Anticommutation bounds for the Kitaev–Heisenberg model on a 6-site fragment of the body-centred cubic lattice

With Pauli matrices X, Y, Z on 6 sites, H is the sum of
−YᵢYⱼ − ZᵢZⱼ on i–j = 1–3, 2–4, 5–6
−XᵢXⱼ − ZᵢZⱼ on i–j = 1–4, 2–5, 3–6
−XᵢXⱼ − YᵢYⱼ on i–j = 1–5, 4–6
Bound its lowest eigenvalue E₀.

Bounds, including those on the stars' eigenvalues, are rounded outwards (lower ones down, upper ones up). Percentages come from the printed bounds.

The 16 terms alone give E₀ ≥ −16×1 = −16. If strings P anticommute in pairs, (Σ cP)² = Σ c². Split H into such groups, and add up their minima:
  −Y₁Y₃ − Z₁Z₄ − X₁X₅ ≥ −√3
  −Z₁Z₃ − X₃X₆ ≥ −√2
  −Y₂Y₄ − Z₂Z₅ ≥ −√2
  −Z₂Z₄ − X₁X₄ − Y₄Y₆ ≥ −√3
  −Y₅Y₆ − Z₃Z₆ − X₄X₆ ≥ −√3
  −Z₅Z₆ − X₂X₅ − Y₁Y₅ ≥ −√3
So E₀ ≥ −4×√3 − 2×√2 ≥ −9.757.

Or split H into stars, each with half of each of one site's bonds. Their lowest eigenvalues are at least −1.708 for {1,4,5,6} and −1.367 for {2,3}, so E₀ ≥ −9.566.

From above, take a stabilizer state with Z₁Z₃ = Z₂Z₄ = Z₅Z₆ = Z₁Z₄ = Z₂Z₅ = +1. Then Z₃Z₆ = Z₁Z₃·Z₂Z₄·Z₅Z₆·Z₁Z₄·Z₂Z₅ = +1. The other 10 terms average 0, as each anticommutes with one of these (Y₁Y₃ with Z₁Z₄, Y₂Y₄ with Z₁Z₄, Y₅Y₆ with Z₂Z₅, X₁X₄ with Z₁Z₃, X₂X₅ with Z₂Z₄, X₃X₆ with Z₁Z₃, X₁X₅ with Z₁Z₃, Y₁Y₅ with Z₁Z₃, …). So E₀ ≤ −6×1 = −6.

Diagonalization certifies −7.54922 ≤ E₀ ≤ −7.54921. Relative to that upper bound, the groups are 29% off, the stars 27% and the stabilizer state 21%. A moment bound minimizes ⟨H⟩ requiring only ⟨O†O⟩ ≥ 0, for O in the span of 1 and:
  the 18 single Paulis (27 moments after symmetry): no gain over −16
  the 16 terms, knowing only which anticommute (Lovász): E₀ ≥ −9.657, 28% off
  the terms, with their true products (55 moments): E₀ ≥ −9.657, 28% off
  + all strings on a site or bond (135 moments): E₀ ≥ −7.845, 3.9% off
  + products of touching terms (214 moments, 0.2 s): E₀ ≥ −7.54922, <0.001% off
  + products of any two terms (289 moments, 0.6 s): E₀ ≥ −7.54922, <0.001% off

Uncertified means of each type of term:
term | Lovász | last relaxation | a ground state
YY on 1–3, 2–4, 5–6 | 0.638 | 0.459 | 0.345
ZZ on 1–3, 2–4, 5–6 | 0.638 | 0.718 | 0.629
XX on 1–4, 2–5, 3–6 | 0.638 | 0.459 | 0.573
ZZ on 1–4, 2–5, 3–6 | 0.638 | 0.718 | 0.808
XX on 1–5, 4–6 | 0.500 | 0.121 | 0.089
YY on 1–5, 4–6 | 0.500 | 0.121 | 0.153